Five strictly correlated electrons in a row of three model atoms

On a continuous line, the density ρ is a sum of normalized peaks, with weights 2 for exp(−2|x|), 2.25 for exp(−|x − 2|) and 0.75 for exp(−|x − 6|). Pairs at distance d repel with w = 1/(d + 1). V is the least mean repulsion of any plan, a joint distribution of the five positions with density ρ.

Bounds on the repulsion are rounded outwards (lower ones down, upper ones up), but the terms of a sum to the nearest. Gaps come from the printed numbers.

Let N(x) be the mean number to the left of x. For falling, convex w, Seidl's plan is optimal (Colombo, De Pascale and Di Marino): draw t uniformly from (0, 1), and put the electrons where N(x) = t, t + 1, t + 2, t + 3 and t + 4. It keeps the count in every interval as steady as whole numbers allow. Here the electrons' territories meet at x = −0.08, 0.63, 1.90 and 3.40.

To bound its energy, cut t into K equal slices. Since w is convex, a pair's mean repulsion in a slice is at least w at its mean distance (Jensen), and at most the chord of w there, drawn across all distances that the positions' ranges allow (w at the least, if they are unbounded). For K = 5, with the chords from unrounded positions:
t | ranges of the positions | mean positions | repulsion ≥ | ≤
0 to 0.2 | −∞ to −0.98, −0.08 to 0.02, 0.63 to 0.88, 1.90 to 2.08, 3.40 to 4.27 | −1.6196, −0.0260, 0.7506, 1.9880, 3.7976 | 0.3856 + 0.2967 + 0.2170 + 0.1558 + 0.5629 + 0.3318 + 0.2073 + 0.4469 + 0.2471 + 0.3559 ≥ 3.207 | 3.538
0.2 to 0.4 | −0.98 to −0.58, 0.02 to 0.13, 0.88 to 1.17, 2.08 to 2.28, 4.27 to 5.32 | −0.75, 0.07, 1.03, 2.18, 4.82 | 0.5495 + 0.3597 + 0.2545 + 0.1522 + 0.5102 + 0.3215 + 0.1739 + 0.4651 + 0.2088 + 0.2747 ≥ 3.270 | 3.317
0.4 to 0.6 | −0.58 to −0.35, 0.13 to 0.26, 1.17 to 1.45, 2.28 to 2.54, 5.32 to 5.99 | −0.459, 0.190, 1.316, 2.405, 5.685 | 0.6064 + 0.3604 + 0.2588 + 0.1400 + 0.4704 + 0.3110 + 0.1540 + 0.4787 + 0.1863 + 0.2336 ≥ 3.199 | 3.230
0.6 to 0.8 | −0.35 to −0.20, 0.26 to 0.42, 1.45 to 1.69, 2.54 to 2.89, 5.99 to 6.68 | −0.272, 0.335, 1.577, 2.704, 6.296 | 0.6223 + 0.3510 + 0.2515 + 0.1321 + 0.4460 + 0.2968 + 0.1437 + 0.4701 + 0.1749 + 0.2178 ≥ 3.106 | 3.135
0.8 to 1 | −0.20 to −0.08, 0.42 to 0.63, 1.69 to 1.90, 2.89 to 3.40, 6.68 to ∞ | −0.134, 0.518, 1.799, 3.125, 7.682 | 0.6053 + 0.3409 + 0.2348 + 0.1134 + 0.4384 + 0.2772 + 0.1225 + 0.4299 + 0.1453 + 0.1800 ≥ 2.887 | 3.029

Averaging over the slices, with the last upper bound standing for V in gap/V:
K | V ≥ | V ≤ | gap/V | time
1 | 3.08 | 5.48 | 76% | 0.01 s
2 | 3.11 | 3.64 | 17% | 0.02 s
5 | 3.1338 | 3.2498 | 3.7% | 0.03 s
20 | 3.1425 | 3.1578 | 0.49% | 0.1 s
100 | 3.14404 | 3.14586 | 0.058% | 0.6 s
500 | 3.144220 | 3.144459 | 0.0076% | 3 s

The dual certificate is the Kantorovich potential u, whose slope at x is the leftward force from the other electrons when one is at x. With u(−∞) = 0, uncertified and from unrounded positions:
x | ρ | N(x) | the others | u′ | u
−3 | 0.013 | 0.010 | −0.1, 0.6, 1.9, 3.4 | 0.16 | 0.78
−2 | 0.057 | 0.039 | −0.1, 0.7, 1.9, 3.5 | 0.25 | 0.98
−1 | 0.33 | 0.192 | 0.0, 0.9, 2.1, 4.2 | 0.45 | 1.32
0 | 2.2 | 1.153 | −1.1, 0.8, 2.0, 4.0 | 0.23 | 1.85
1 | 0.69 | 2.281 | −0.8, 0.1, 2.2, 4.7 | −0.14 | 1.77
2 | 1.2 | 3.114 | −1.3, 0.0, 0.8, 3.8 | −0.24 | 1.67
3 | 0.44 | 3.852 | −0.2, 0.5, 1.8, 7.0 | −0.30 | 1.35
4 | 0.20 | 4.148 | −1.2, 0.0, 0.8, 2.0 | −0.24 | 1.08
5 | 0.19 | 4.332 | −0.7, 0.1, 1.1, 2.2 | −0.16 | 0.89
6 | 0.40 | 4.604 | −0.4, 0.3, 1.5, 2.5 | −0.12 | 0.75
7 | 0.15 | 4.854 | −0.2, 0.5, 1.8, 3.0 | −0.10 | 0.63
8 | 0.054 | 4.946 | −0.1, 0.6, 1.8, 3.2 | −0.08 | 0.55
9 | 0.020 | 4.980 | −0.1, 0.6, 1.9, 3.3 | −0.06 | 0.48

Moving the peaks, with their shapes fixed (K = 200):
centres | V ≥ | V ≤
0, 1, 3 | 3.96452 | 3.96536
0, 1.5, 4.5 | 3.51143 | 3.51223
0, 3, 9 | 2.61846 | 2.61911
0, 4, 12 | 2.28094 | 2.28148